A sum of squares for three coupled anharmonic coordinates

(a) A particle in three dimensions has H = −∇² + V with V = x⁴/4 + 4x²y² + y⁴/2 + y²z²/4 + 9z⁴ + z²/4 (ħ²/2m = 1). E₀ is its lowest energy. Enclose E₀ between a sum of squares and a Gaussian.
(b) As in (a), with V = x⁴/4 + 4x²y² + y⁴/2 + y²z²/4 + 9z⁴ + 4z².

Bounds are rounded outwards (lower ones down, upper ones up). Gaps and percentages come from the rounded numbers as printed.

(a) For any real vector field W, H = ΣAᵢ†Aᵢ + U with Aᵢ = ∂ᵢ + Wᵢ and U = V + div W − |W|². So E₀ ≥ min U.

W = (x, y, z) has div W = 3 and |W|² = x² + y² + z², so
  U = x⁴/4 + 4x²y² + y⁴/2 + y²z²/4 + 9z⁴ − x² − y² − 3z²/4 + 3
    = (1/4)(x² + y² − 2)² + (1/4)(y² − 3z²/2)² + (135/16)(z² − 2/45)² + 7x²y²/2 + y²z² + 119/60
and E₀ ≥ 119/60 > 1.98.

W = (3x/4, y, 2z) has div W = 15/4 and |W|² = 9x²/16 + y² + 4z², so
  U = x⁴/4 + 4x²y² + y⁴/2 + y²z²/4 + 9z⁴ − 9x²/16 − y² − 15z²/4 + 15/4
    = (1/4)(x² + y² − 9/8)² + (1/4)(y² − 7/8)² + 9(z² − 5/24)² + 7x²y²/2 + y²z²/4 + 365/128
and E₀ ≥ 365/128 > 2.85.

Upper bound. Let ψ² be Gaussian with variances (α, β, δ) and mean 0, so that its kinetic energy is 1/(4α) + 1/(4β) + 1/(4δ). Here ⟨V⟩ = 3α²/4 + 4αβ + 3β²/2 + βδ/4 + 27δ² + δ/4. With α = 1/3, β = 1/3 and δ = 1/6, E₀ ≤ (3/4 + 3/4 + 3/2) + (1/12 + 4/9 + 1/6 + 1/72 + 3/4 + 1/24) = 9/2 = 4.5.

So 2.85 ≤ E₀ ≤ 4.50, a gap of 38% of the zero-point energy. Numerically (uncertified) E₀ ≈ 4.391. On the same scale the lower bounds 1.98 and 2.85 miss it by 55% and 35%, and the upper by 2.5%.

(b) W = (x, y, z) has div W = 3 and |W|² = x² + y² + z², so
  U = x⁴/4 + 4x²y² + y⁴/2 + y²z²/4 + 9z⁴ − x² − y² + 3z² + 3
    = (1/4)(x² + y² − z² − 2)² + (1/4)(y² − 5z²/2)² + 115z⁴/16 + 7x²y²/2 + x²z²/2 + 2y²z² + 2z² + 2
and E₀ ≥ 2.

W = (4x/5, y, 14z/5) has div W = 23/5 and |W|² = 16x²/25 + y² + 196z²/25, so
  U = x⁴/4 + 4x²y² + y⁴/2 + y²z²/4 + 9z⁴ − 16x²/25 − y² − 96z²/25 + 23/5
    = (1/4)(x² + y² − 32/25)² + (1/4)(y² − 18/25)² + 9(z² − 16/75)² + 7x²y²/2 + y²z²/4 + 2282/625
and E₀ ≥ 2282/625 > 3.65.

Upper bound. Here ⟨V⟩ = 3α²/4 + 4αβ + 3β²/2 + βδ/4 + 27δ² + 4δ. With α = 1/3, β = 1/3 and δ = 1/6, E₀ ≤ (3/4 + 3/4 + 3/2) + (1/12 + 4/9 + 1/6 + 1/72 + 3/4 + 2/3) = 41/8 < 5.13.

So 3.65 ≤ E₀ ≤ 5.13, a gap of 30% of the zero-point energy. Numerically (uncertified) E₀ ≈ 4.988. On the same scale the lower bounds 2.00 and 3.65 miss it by 60% and 27%, and the upper by 2.8%.